A Landau-level droplet of seven spin-polarized fermions at L = 25 with dipolar repulsion: bounds from smaller clusters

Seven spin-polarized fermions in the plane are restricted to one Landau level, with orbitals of angular momentum 0, 1, 2, … and total angular momentum L = 25, which leaves 5 states. A pair of relative angular momentum m (odd) has the energy V_m = 2(2m − 3)!!/(2m)!!, which is 1/r³ in the lowest level, scaled. Bound the least interaction energy E.

Bounds are rounded outwards (lower ones down, upper ones up), the certificate's constant down, and the first term of each S(x) up. Gaps come from the printed numbers.

The energy is Σ V_m n_m, where n_m ≥ 0 is the mean number of pairs with that m, so conditions on the n_m bound it from below. The m of the 21 pairs sum to 7/2 times the part of L that isn't in the centre of mass, so Σ m n_m ≤ 7·25/2 = 87.5, a mean m ≤ 25/6. The optimum, on the convex hull of V_m, is n₃ = 8.75 and n₅ = 12.25, with V₃ = 1/8 and V₅ = 7/128, so E ≥ 8.75·(1/8) + 12.25·(7/128) → 1.76.

The guiding-centre structure factor at wave number √x is a mean square. Averaged over directions, that says S(x) = 3.5 exp(x/2) + Σ n_m L_m(x) ≥ 0, with Laguerre's L_m. With the first term rounded up, that optimum has S(0.8) ≈ 5.23 + 8.75·(−0.525) + 12.25·(−0.571) ≈ −6.4. Imposing it at 19 points up to x = 5 gives 5.78, at n₁ ≈ 4.29, n₃ ≈ 10.87, n₇ ≈ 0.979 and n₉ ≈ 4.86 (rounded afterwards). The rounded certificate is V_m ≥ 1.1483 − 0.1535 m + 0.02549 L_m(0.8) + 0.8242 L_m(1) for m = 1, 3, …, 25, so E ≥ 21·1.1483 − 0.1535·87.5 − 0.02549·5.23 − 0.8242·5.78 ≥ 5.78.

Clusters give another bound. Let e_k(M) be the least energy of k particles with angular momentum M. Any k of the seven have the same energy per pair as the whole, and a mean internal M ≤ 25(k − 1)/6, so the lower convex hull of e_k over all M ≤ 25 bounds that energy. Only M near the mean are listed, but the hull also takes in the others, bounded by diagonalization or by the hull for k − 1.
k = 3, mean M ≤ 25/3: for M = 4 to 13, e₃ ≥ 2.3437, 1.7856, 0.8276, 0.8276, 0.8276, 0.252, 0.252, 0.2473, 0.1508, 0.1508. The one internal state at M = 6 has (9 V₁ + 30 V₃ + 9 V₅)/16. The hull rests on M = 6 and 9, so E ≥ (21/3)·[(2/9)·0.8276 + (7/9)·0.252] ≥ 2.65.
k = 4, mean M ≤ 25/2: for M = 8 to 17, e₄ ≥ 3.4774, 2.7323, 1.9465, 1.9465, 1.6846, 1.6846, 0.914, 0.914, 0.914, 0.914. The hull rests on M = 10 and 14, so E ≥ (21/6)·[(3/8)·1.9465 + (5/8)·0.914] ≥ 4.55.
k = 5, mean M ≤ 50/3: for M = 12 to 21, e₅ ≥ 5.2308, 4.6268, 3.9206, 3.3523, 3.3523, 3.1287, 2.5174, 2.5174, 1.9835, 1.9835. The hull rests on M = 15 and 18, so E ≥ (21/10)·[(4/9)·3.3523 + (5/9)·2.5174] ≥ 6.06.
k = 6, mean M ≤ 125/6: for M = 16 to 25, e₆ ≥ 7.2904, 7.0438, 6.5398, 5.9093, 5.3373, 4.9506, 4.9506, 4.6325, 4.2546, 3.6194. The hull rests on M = 20 and 21, so E ≥ (21/15)·[(1/6)·5.3373 + (5/6)·4.9506] ≥ 7.02.

From above, the best single configuration, in the orbitals 0, 1, 2, 4, 5, 6, 7, has n₁, n₃, …, n₁₅ ≈ 7.34, 4.99, 3.52, 2.32, 1.32, 1.10, 0.42, 0 and, from all its unrounded n_m, E ≤ 8.29. Diagonalization gives 6.95, 4.98, 3.79, 2.59, 1.30, 0.76, 0.49, 0.14 and E ≤ 7.92.
bound | largest matrix | E ≥ | gap/7.92 | time
pairs | 1 | 1.76 | 78% | –
pairs and S(x) | 1 | 5.78 | 27% | 5 ms
k = 3 | 14 | 2.65 | 67% | 10 ms
k = 4 | 27 | 4.55 | 43% | 10 ms
k = 5 | 84 | 6.06 | 23% | 20 ms
k = 6 | 35 | 7.02 | 11% | 10 ms

For L = 22 to 27, the best of these methods, rerun at each L, put E in [8.38, 9.12], [7.92, 8.91], [7.47, 8.48], [7.02, 7.92], [6.62, 7.37], [6.23, 6.94].